28 spin-polarized fermions on Haldane's sphere at 2l = 34 with Gaussian repulsion in the n = 1 level

N = 28 spin-polarized fermions share the 35 orbitals of one Landau level on a sphere, a finite shell with l = 17. That is one flux quantum below the value 2l = (5/4) N of the conjugate Laughlin ν = 4/5 state. With n_m the number of pairs of angular momentum 2l − m (m odd), and Haldane's pseudopotentials V_m as coefficients,
H = 0.416 n₁ + 0.262 n₃ + 0.163 n₅ + 0.099 n₇ + 0.06 n₉ + 0.036 n₁₁ + 0.022 n₁₃ + 0.014 n₁₅ + 0.008 n₁₇ + 0.005 n₁₉ + 0.003 n₂₁ + 0.002 n₂₃ + 0.002 n₂₅ + 0.001 n₂₇ + 0.001 n₂₉ + 0.001 n₃₁ + 0.001 n₃₃.
These are the rounded values for exp(−r²/8) in the n = 1 Landau level, with r the chord in magnetic lengths ℓ and radius √16. There is no neutralizing background. Bound the ground-state energy E.

Bounds are rounded outwards (lower ones down, upper ones up), and the certificate's constant down. Gaps come from the printed numbers.

The 17 numbers n_m ≥ 0 sum to 378. Spread evenly over the pair states they give 42.133, the mean energy of all 6,724,520 states. The occupations 01111111111111100000111111111111110 of the L_z orbitals give E ≤ 41.262. An unrestricted determinant (0.4 s) gives E ≤ 41.076. The best vector in 108,108 occupation states (130 s) gives E ≤ 40.978. Gaps to the best upper bound are given as shares of the 1.155 gained below that mean.

Minimizing ⟨H⟩ over mean n_m, under conditions that every state obeys, bounds E from below. The rank-k density multipole has the square G_k = 28 + 2 Σ R_k(m) n_m ≥ 0, where the 6j symbol in R_k(m) = 35(−1)^m{17 17 34−m; 17 17 k} makes it a polynomial in x = (34 − m)(35 − m)/612 − 1: R₁ = x, R₂ = (612 x² + x − 204)/407. The seven holes form h_m = n_m − (3/5) w_m ≥ 0 pairs in a channel of w_m states, so n₁ ≥ 201/5, n₃ ≥ 189/5, n₅ ≥ 177/5 and so on.
With G₁ alone, the minimum 17.064 has n₉ = 144 and n₁₁ = 234, where R₁ ≈ 0.062, −0.098 and G₁ = 0. Dually, with rounded multipliers, every V_m ≥ 0.0506 + 0.1499 R₁, and Σ R_k n_m ≥ −14, so E ≥ 378·0.0506 − 14·0.1499 ≥ 17.028.
With G₁ and G₂ alone, the minimum 32.473 has n₅ ≈ 65.87, n₇ ≈ 218.62 and n₃₃ ≈ 93.51, where R₂ ≈ −0.233, −0.417, 0.990 and G₁ = G₂ = 0. Dually, again with rounded multipliers, every V_m ≥ 0.0986 + 0.2210 R₁ + 0.1238 R₂, so E ≥ 378·0.0986 − 14·0.3448 ≥ 32.443.
With G₁, …, G₃ alone, the minimum 39.891 has n₃ ≈ 72.38, n₅ ≈ 122.69, n₁₇ ≈ 4.89 and n₁₉ ≈ 178.04, where R₃ ≈ −0.332, −0.449, 0.440, 0.353 and G₁ = G₂ = G₃ = 0.
With G₁, …, G₄ alone, the minimum 40.732 has n₁ ≈ 57.67, n₇ ≈ 151.61, n₁₁ ≈ 37.79, n₂₁ ≈ 121.07 and n₂₇ ≈ 9.86, where R₄ ≈ −0.100, 0.173, 0.345, −0.414, 0.256 and G₁ = G₂ = G₃ = G₄ = 0.
Each row gives the bound, and the multipole that its minimum violates most, both from unrounded n_m.
conditions | E ≥ | gap | worst multipole | time
G_k, k ≤ 1 | 17.064 | 2070% | G₂ = −343 | <1 ms
G_k, k ≤ 2 | 32.473 | 736% | G₃ = −357 | 1 ms
G_k, k ≤ 3 | 39.891 | 94% | G₄ = −226 | 2 ms
G_k, k ≤ 4 | 40.732 | 21% | G₇ = −130 | 2 ms
G_k, k ≤ 5 | 40.732 | 21% | G₇ = −130 | 3 ms
G_k, k ≤ 6 | 40.735 | 21% | G₇ = −179 | 3 ms
G_k, k ≤ 8 | 40.747 | 20% | G₁₃ = −82 | 4 ms
G_k, k ≤ 10 | 40.750 | 20% | G₁₃ = −82 | 5 ms
G_k, k ≤ 12 | 40.750 | 20% | G₁₃ = −82 | 10 ms
G_k, k ≤ 16 | 40.789 | 16% | G₂₀ = −40 | 20 ms
G_k, k ≤ 20 | 40.802 | 15% | G₂₅ = −14 | 40 ms
G_k, k ≤ 28 | 40.809 | 15% | G₃₀ = −2.2 | 70 ms
G_k, k ≤ 34 | 40.809 | 15% | all ≥ 0 | 70 ms
all G_k, holes | 40.881 | 8.4% | all ≥ 0 | 0.2 s
Onsager's choice, subtracting the potential's own multipole expansion, gives 40.693 (gap 25%).

A rounded certificate for the full linear program subtracts
0.1041 G₁ + 0.06328 G₂ + 0.01579 G₃ + 0.0005 G₆ + 0.05428 h₁ + 0.0199 h₃ + 0.00546 h₅ + 0.00073 h₁₁ + 0.00159 h₁₃ + 0.00208 h₁₅ + 0.00079 h₁₇ + 0.00043 h₁₉ + 0.00064 h₂₅ + 0.00015 h₂₉ + 0.00017 h₃₁ + 0.00014 h₃₃
from H, leaving the constant −1.871080 and pair energies ≥ 0.113089. So E ≥ 378·0.113089 − 1.871080 ≥ 40.876. The best trial state's excess of 0.102 over that sits, by unrounded values, in G₃ (37%), G₂ (31%), h₅ (14%) and G₆ (3%), with the other 15% in smaller terms. The unrounded certificate, which isn't printed, proves the stronger 40.881.

For cubic O, O†O + OO† has no three-body part, so it constrains the n_m too. Its positivity for O = a†a†a† (T1: 47 blocks up to 6×6, 0.1 s) leaves the bound as it is. Adding O = a†a†a (T2: 51 blocks up to 17×17, 0.5 s) gives 40.932 (gap 4.0%). In all, 40.932 ≤ E ≤ 40.978, with the lower bound from the run with T2, whose own certificate isn't printed.

The mean n_m for m ≤ 19 at each optimum, and the structure factor from all the unrounded n_m (uncertified):
m | x | spread evenly | linear program | + T1, T2 | best trial
1 | 0.83 | 42.56 | 40.20 | 40.20 | 40.20
3 | 0.62 | 40.02 | 37.80 | 37.80 | 37.86
5 | 0.42 | 37.48 | 35.40 | 36.93 | 37.89
7 | 0.24 | 34.94 | 38.63 | 38.37 | 37.30
9 | 0.06 | 32.40 | 39.23 | 34.18 | 33.92
11 | −0.10 | 29.86 | 28.20 | 30.65 | 30.31
13 | −0.25 | 27.32 | 25.80 | 27.15 | 27.14
15 | −0.38 | 24.78 | 23.40 | 24.13 | 24.36
17 | −0.50 | 22.24 | 21.00 | 21.63 | 21.85
19 | −0.61 | 19.69 | 18.60 | 19.19 | 19.49
G_k/28 for k = 1, …, 12, linear program: 0, 0, 0, 0.48, 0.57, 0, 0.07, 0.31, 0.44, 0.23, 0.19, 0.13.
+ T1, T2: 0.00, 0.01, 0.04, 0.48, 0.37, 0.18, 0.17, 0.23, 0.29, 0.29, 0.26, 0.22.
Best trial: 0.0007, 0.02, 0.08, 0.39, 0.38, 0.22, 0.19, 0.22, 0.26, 0.27, 0.26, 0.25.

Adding ⟨H⟩ ≤ 40.978 and extremizing each quantity proves that every ground state has 40.20 ≤ ⟨n₁⟩ ≤ 40.91, 37.80 ≤ ⟨n₃⟩ ≤ 39.46, 6.40 ≤ ⟨G₄⟩ ≤ 19.69 and G₁ ≤ 0.435. As L(L + 1) = 306 G₁, its angular momentum is L ≤ 11, out of a possible 98.